Positive operators on three qubits: is (A + B)² ≥ A²?

X, Y, Z are Pauli matrices, and a string is a product of them. Show that A and B are nonnegative, and decide whether (A + B)² ≥ A², as it would be for numbers.
  (a) A = 5 − X₁X₂ − 4Y₁Y₂; B = 5 − X₁Z₂ − 3Z₂Z₃ − Y₂Y₃
  (b) A = 7 − 4X₁X₂ − 3Y₁Y₂; B = 7 − 2X₁Z₂ + 4Z₂Z₃ − 2Y₂Y₃
  (c) A = 8 + 4X₁X₂ + 4Y₁Y₂; B = 8 − 4X₁Z₂ + 3Z₂Z₃ − 3Y₂Y₃
  (d) A = 2 + X₁X₂ + Y₁Y₂; B = 9 + 3X₁Z₂ + 4Z₂Z₃ + 4Y₂Y₃

Bounds are rounded outwards (lower ones down, upper ones up).

(a) A sum Σ aP of mutually anticommuting strings squares to Σ a², so it is at least −√(Σ a²). Splitting the terms into such groups,
  −X₁X₂ − 4Y₁Y₂ ≥ −5 (term by term)
and A ≥ 0. Likewise
  −X₁Z₂ − Y₂Y₃ ≥ −√(1 + 1) = −√2
  −3Z₂Z₃ ≥ −3
and B ≥ 2 − √2 ≥ 0.58. If A and B commuted, that would settle it. But AB − BA = −2iY₂ − 6iX₁Y₂Z₃ + 2iX₁Z₂Y₃ + 24iY₁X₂Z₃.

Anticommuting pairs drop out of the symmetric product: AB + BA = 50 − 10X₁X₂ + 8Z₁X₂ + 8Y₁Y₃ − 40Y₁Y₂ − 10X₁Z₂ − 30Z₂Z₃ − 10Y₂Y₃, and B² = 36 + 6X₁Z₃ − 10X₁Z₂ − 6X₂X₃ − 30Z₂Z₃ − 10Y₂Y₃. The question is whether M = (A + B)² − A² = AB + BA + B² = 86 + 2H is nonnegative, where H = −5X₁X₂ + 4Z₁X₂ + 4Y₁Y₃ − 20Y₁Y₂ − 10X₁Z₂ − 30Z₂Z₃ − 10Y₂Y₃ + 3X₁Z₃ − 3X₂X₃.

Take the state (unnormalized, with Z = 1 on ↑):
  7|↑↑↑⟩ + 2|↑↓↑⟩ − 7|↑↓↓⟩ + 6|↓↑↑⟩ − 2|↓↑↓⟩ − |↓↓↑⟩ on sites 1, 2 and 3, with ⟨X₁X₂⟩ = 38/143, ⟨X₁Z₂⟩ = 8/13, ⟨X₁Z₃⟩ = 80/143, ⟨Y₁Y₂⟩ = 6/13, ⟨Y₁Y₃⟩ = 42/143, ⟨Z₁X₂⟩ = 40/143, ⟨X₂X₃⟩ = −94/143, ⟨Y₂Y₃⟩ = 102/143, ⟨Z₂Z₃⟩ = 125/143
This gives ⟨H⟩ = −5·(38/143) + 4·(40/143) + 4·(42/143) − 20·(6/13) − 10·(8/13) − 30·(125/143) − 10·(102/143) + 3·(80/143) − 3·(−94/143) = −6310/143 ≤ −44.1258. Then ⟨M⟩ = 86 + 2·(−6310/143) = −322/143 ≤ −2.2517, so the inequality is false. M's least eigenvalue (uncertified) is about −2.556.

(b) Grouping the terms,
  −4X₁X₂ − 3Y₁Y₂ ≥ −7 (term by term)
and A ≥ 0. Likewise
  −2X₁Z₂ − 2Y₂Y₃ ≥ −√(4 + 4) = −2√2
  4Z₂Z₃ ≥ −4
and B ≥ 3 − 2√2 ≥ 0.17. But AB − BA = −16iY₂ + 32iX₁Y₂Z₃ + 16iX₁Z₂Y₃ − 24iY₁X₂Z₃.

Now AB + BA = 98 − 56X₁X₂ + 12Z₁X₂ + 12Y₁Y₃ − 42Y₁Y₂ − 28X₁Z₂ + 56Z₂Z₃ − 28Y₂Y₃, and B² = 73 − 16X₁Z₃ − 28X₁Z₂ + 16X₂X₃ + 56Z₂Z₃ − 28Y₂Y₃. The question is whether M = AB + BA + B² = 171 + 2H is nonnegative, where H = −28X₁X₂ + 6Z₁X₂ + 6Y₁Y₃ − 21Y₁Y₂ − 28X₁Z₂ + 56Z₂Z₃ − 28Y₂Y₃ − 8X₁Z₃ + 8X₂X₃.

Take the state:
  5|↑↑↓⟩ + 3|↑↓↑⟩ + 2|↑↓↓⟩ + |↓↑↑⟩ + 7|↓↑↓⟩ + 2|↓↓↑⟩ on sites 1, 2 and 3, with ⟨X₁X₂⟩ = ⟨Y₁Y₂⟩ = 17/46, ⟨X₁Z₂⟩ = ⟨X₂X₃⟩ = ⟨Y₂Y₃⟩ = 29/46, ⟨X₁Z₃⟩ = −29/46, ⟨Y₁Y₃⟩ = 9/46, ⟨Z₁X₂⟩ = 4/23, ⟨Z₂Z₃⟩ = −41/46
This gives ⟨H⟩ = −28·(17/46) + 6·(4/23) + 6·(9/46) − 21·(17/46) − 28·(29/46) + 56·(−41/46) − 28·(29/46) − 8·(−29/46) + 8·(29/46) = −4187/46 ≤ −91.0217. Then ⟨M⟩ = 171 + 2·(−4187/46) = −254/23 ≤ −11.0434, so the inequality is false. M's least eigenvalue is about −11.149.

(c) Grouping the terms,
  4X₁X₂ + 4Y₁Y₂ ≥ −8 (term by term)
and A ≥ 0. Likewise
  −4X₁Z₂ − 3Y₂Y₃ ≥ −√(16 + 9) = −5
  3Z₂Z₃ ≥ −3
and B ≥ 0. But AB − BA = 32iY₂ − 24iX₁Y₂Z₃ − 24iX₁Z₂Y₃ + 24iY₁X₂Z₃.

Now AB + BA = 128 + 64X₁X₂ − 32Z₁X₂ − 24Y₁Y₃ + 64Y₁Y₂ − 64X₁Z₂ + 48Z₂Z₃ − 48Y₂Y₃, and B² = 98 − 24X₁Z₃ − 64X₁Z₂ + 18X₂X₃ + 48Z₂Z₃ − 48Y₂Y₃. The question is whether M = AB + BA + B² = 226 + 2H is nonnegative, where H = 32X₁X₂ − 16Z₁X₂ − 12Y₁Y₃ + 32Y₁Y₂ − 64X₁Z₂ + 48Z₂Z₃ − 48Y₂Y₃ − 12X₁Z₃ + 9X₂X₃.

Take the state:
  4|↑↓↑⟩ + |↑↓↓⟩ − |↓↑↑⟩ − 3|↓↑↓⟩ − 4|↓↓↑⟩ on sites 1, 2 and 3, with ⟨X₁X₂⟩ = ⟨Y₁Y₂⟩ = −14/43, ⟨X₁Z₂⟩ = 32/43, ⟨X₁Z₃⟩ = −32/43, ⟨Y₁Y₃⟩ = ⟨Z₁X₂⟩ = −8/43, ⟨X₂X₃⟩ = ⟨Y₂Y₃⟩ = 24/43, ⟨Z₂Z₃⟩ = −39/43
This gives ⟨H⟩ = 32·(−14/43) − 16·(−8/43) − 12·(−8/43) + 32·(−14/43) − 64·(32/43) + 48·(−39/43) − 48·(24/43) − 12·(−32/43) + 9·(24/43) = −5144/43 ≤ −119.6279. Then ⟨M⟩ = 226 + 2·(−5144/43) = −570/43 ≤ −13.2558, so the inequality is false. M's least eigenvalue is about −14.107.

(d) Grouping the terms,
  X₁X₂ + Y₁Y₂ ≥ −2 (term by term)
and A ≥ 0. Likewise
  3X₁Z₂ + 4Y₂Y₃ ≥ −√(9 + 16) = −5
  4Z₂Z₃ ≥ −4
and B ≥ 0. But AB − BA = −6iY₂ − 8iX₁Y₂Z₃ + 8iX₁Z₂Y₃ + 8iY₁X₂Z₃.

Now AB + BA = 36 + 18X₁X₂ + 6Z₁X₂ + 8Y₁Y₃ + 18Y₁Y₂ + 12X₁Z₂ + 16Z₂Z₃ + 16Y₂Y₃, and B² = 122 + 24X₁Z₃ + 54X₁Z₂ − 32X₂X₃ + 72Z₂Z₃ + 72Y₂Y₃. The question is whether M = AB + BA + B² = 158 + 2H is nonnegative, where H = 9X₁X₂ + 3Z₁X₂ + 4Y₁Y₃ + 9Y₁Y₂ + 33X₁Z₂ + 44Z₂Z₃ + 44Y₂Y₃ + 12X₁Z₃ − 16X₂X₃.

Take the state:
  4|↑↑↓⟩ + |↑↓↓⟩ − 7|↓↑↓⟩ + 5|↓↓↑⟩ on sites 1, 2 and 3, with ⟨X₁X₂⟩ = ⟨Y₁Y₂⟩ = −2/13, ⟨X₁Z₂⟩ = −8/13, ⟨X₁Z₃⟩ = 8/13, ⟨Y₁Y₃⟩ = 10/91, ⟨Z₁X₂⟩ = 8/91, ⟨X₂X₃⟩ = ⟨Y₂Y₃⟩ = −10/13, ⟨Z₂Z₃⟩ = −89/91
This gives ⟨H⟩ = 9·(−2/13) + 3·(8/91) + 4·(10/91) + 9·(−2/13) + 33·(−8/13) + 44·(−89/91) + 44·(−10/13) + 12·(8/13) − 16·(−10/13) = −7240/91 ≤ −79.5604. Then ⟨M⟩ = 158 + 2·(−7240/91) = −102/91 ≤ −1.1208, so the inequality is false. M's least eigenvalue is about −1.527.